Concavity between exact solutions for a sextic potential in three dimensions

(a) A particle in three dimensions has H = −∇² + V with V = r⁶ + 2r⁴ − 20r²/3 (ħ²/2m = 1). E₀ is its lowest energy. Enclose E₀ using nearby potentials whose lowest states are known in closed form.
(b) As in (a), with V = r⁶ + 4r⁴ − 11r²/3.
(c) As in (a), with V = r⁶ + 6r⁴ + 4r²/3.

Bounds, including those on roots, are rounded outwards (lower ones down, upper ones up). Gaps and percentages come from the rounded numbers as printed.

(a) The ground state has no node, so work among radial states. Here ∇²ψ = ψ″ + 2ψ′/r, with weight r².

Let λ be the coefficient of r² in V, here −20/3. The lowest level E(λ) is a minimum of linear functions, so it is concave. With φ = e^(−r⁴/4 − r²/2),
  Hφ = [(λ + 4)r² + 3]φ
  H(r²φ) = [(λ + 8)r⁴ + 7r² − 6]φ
  H(r⁴φ) = [(λ + 12)r⁶ + 11r⁴ − 20r²]φ
At λ = −4N − 4, H keeps polynomials of degree N in r², times φ. The N + 1 eigenfunctions so found have at most N nodes, so they are the lowest.

N = 0, λ = −4: E = 3.

N = 1, λ = −8: the matrix [[3, −6], [−4, 7]] has the characteristic polynomial E² − 10E − 3, with lowest root 5 − 2√7, between −0.2916 and −0.2915.

N = 2, λ = −12: the matrix [[3, −6, 0], [−8, 7, −20], [0, −4, 11]] has the characteristic polynomial E³ − 21E² + 3E + 537, with lowest root between −4.5281 and −4.528.

The chord from N = 0 to 1 lies under the curve, so E₀ ≥ (1/3)(3) + (2/3)(−0.2916) ≥ 0.8056. The chord from N = 2 to 1, continued, lies over it: E₀ ≤ (4/3)(−0.2915) − (1/3)(−4.5281) ≤ 1.1207.

A trial state does better. Take ψ = (1 + 2r²)φ with φ = e^(−3r²/2), so that ψ′/φ = r − 6r³. Averaging over the normalized φ², ⟨rⁿ⁺²⟩/⟨rⁿ⟩ = (n + 3)/6, so ⟨r²⟩ = 1/2, ⟨r⁴⟩ = 5/12, ⟨r⁶⟩ = 35/72, ⟨r⁸⟩ = 35/48 and ⟨r¹⁰⟩ = 385/288. Then
  norm = ⟨4r⁴ + 4r² + 1⟩ = 5/3 + 2 + 1 = 14/3
  kinetic = ⟨36r⁶ − 12r⁴ + r²⟩ = 35/2 − 5 + 1/2 = 13
  potential = ⟨4r¹⁰ + 12r⁸ − 53r⁶/3 − 74r⁴/3 − 20r²/3⟩ = 385/72 + 35/4 − 1855/216 − 185/18 − 10/3 = −875/108
and E₀ ≤ (13 − 875/108)/(14/3) = 529/504 < 1.0497.

So 0.8056 ≤ E₀ ≤ 1.0497, a gap of 5.3% of the zero-point energy (4.57). Numerically (uncertified) E₀ ≈ 0.89805. On the same scale the lower bound misses it by 2.0%, and the upper bounds 1.1207 and 1.0497 by 4.9% and 3.3%.

(b) Let λ be the coefficient of r² in V, here −11/3. With φ = e^(−r⁴/4 − r²),
  Hφ = [(λ + 1)r² + 6]φ
  H(r²φ) = [(λ + 5)r⁴ + 14r² − 6]φ
  H(r⁴φ) = [(λ + 9)r⁶ + 22r⁴ − 20r²]φ
At λ = −4N − 1, H keeps polynomials of degree N in r², times φ.

N = 0, λ = −1: E = 6.

N = 1, λ = −5: the matrix [[6, −6], [−4, 14]] has the characteristic polynomial E² − 20E + 60, with lowest root 10 − 2√10, between 3.6754 and 3.6755.

N = 2, λ = −9: the matrix [[6, −6, 0], [−8, 14, −20], [0, −4, 22]] has the characteristic polynomial E³ − 42E² + 396E − 312, with lowest root between 0.8657 and 0.8658.

The chord from N = 0 to 1 lies under the curve, so E₀ ≥ (1/3)(6) + (2/3)(3.6754) ≥ 4.4502. The chord from N = 2 to 1, continued, lies over it: E₀ ≤ (4/3)(3.6755) − (1/3)(0.8657) ≤ 4.6121.

A trial state does better. Take ψ = (1 + 8r²/5)φ with φ = e^(−2r²), so that ψ′/φ = −32r³/5 − 4r/5. Averaging over the normalized φ², ⟨rⁿ⁺²⟩/⟨rⁿ⟩ = (n + 3)/8, so ⟨r²⟩ = 3/8, ⟨r⁴⟩ = 15/64, ⟨r⁶⟩ = 105/512, ⟨r⁸⟩ = 945/4096 and ⟨r¹⁰⟩ = 10395/32768. Then
  norm = ⟨64r⁴/25 + 16r²/5 + 1⟩ = 3/5 + 6/5 + 1 = 14/5
  kinetic = ⟨1024r⁶/25 + 256r⁴/25 + 16r²/25⟩ = 42/5 + 12/5 + 6/25 = 276/25
  potential = ⟨64r¹⁰/25 + 336r⁸/25 + 331r⁶/75 − 116r⁴/15 − 11r²/3⟩ = 2079/2560 + 3969/1280 + 2317/2560 − 29/16 − 11/8 = 2087/1280
and E₀ ≤ (276/25 + 2087/1280)/(14/5) = 81091/17920 < 4.5252.

So 4.4502 ≤ E₀ ≤ 4.5252, a gap of 1.4% of the zero-point energy (5.26). Numerically (uncertified) E₀ ≈ 4.49661. On the same scale the lower bound misses it by 0.88%, and the upper bounds 4.6121 and 4.5252 by 2.2% and 0.54%.

(c) Let λ be the coefficient of r² in V, here 4/3. With φ = e^(−r⁴/4 − 3r²/2),
  Hφ = [(λ − 4)r² + 9]φ
  H(r²φ) = [λr⁴ + 21r² − 6]φ
  H(r⁴φ) = [(λ + 4)r⁶ + 33r⁴ − 20r²]φ
At λ = 4 − 4N, H keeps polynomials of degree N in r², times φ.

N = 0, λ = 4: E = 9.

N = 1, λ = 0: the matrix [[9, −6], [−4, 21]] has the characteristic polynomial E² − 30E + 165, with lowest root 15 − 2√15, between 7.254 and 7.2541.

N = 2, λ = −4: the matrix [[9, −6, 0], [−8, 21, −20], [0, −4, 33]] has the characteristic polynomial E³ − 63E² + 1051E − 3933, with lowest root between 5.2648 and 5.2649.

The chord from N = 0 to 1 lies under the curve, so E₀ ≥ (1/3)(9) + (2/3)(7.254) ≥ 7.836. The chord from N = 2 to 1, continued, lies over it: E₀ ≤ (4/3)(7.2541) − (1/3)(5.2648) ≤ 7.9172.

A trial state does better. Take ψ = (1 + 3r²/2)φ with φ = e^(−5r²/2), so that ψ′/φ = −15r³/2 − 2r. Averaging over the normalized φ², ⟨rⁿ⁺²⟩/⟨rⁿ⟩ = (n + 3)/10, so ⟨r²⟩ = 3/10, ⟨r⁴⟩ = 3/20, ⟨r⁶⟩ = 21/200, ⟨r⁸⟩ = 189/2000 and ⟨r¹⁰⟩ = 2079/20000. Then
  norm = ⟨9r⁴/4 + 3r² + 1⟩ = 27/80 + 9/10 + 1 = 179/80
  kinetic = ⟨225r⁶/4 + 30r⁴ + 4r²⟩ = 189/32 + 9/2 + 6/5 = 1857/160
  potential = ⟨9r¹⁰/4 + 33r⁸/2 + 22r⁶ + 10r⁴ + 4r²/3⟩ = 18711/80000 + 6237/4000 + 231/100 + 3/2 + 2/5 = 480251/80000
and E₀ ≤ (1857/160 + 480251/80000)/(179/80) < 7.8702.

So 7.8360 ≤ E₀ ≤ 7.8702, a gap of 0.44% of the zero-point energy. Numerically (uncertified) E₀ ≈ 7.85981. On the same scale the lower bound misses it by 0.30%, and the upper bounds 7.9172 and 7.8702 by 0.73% and 0.13%.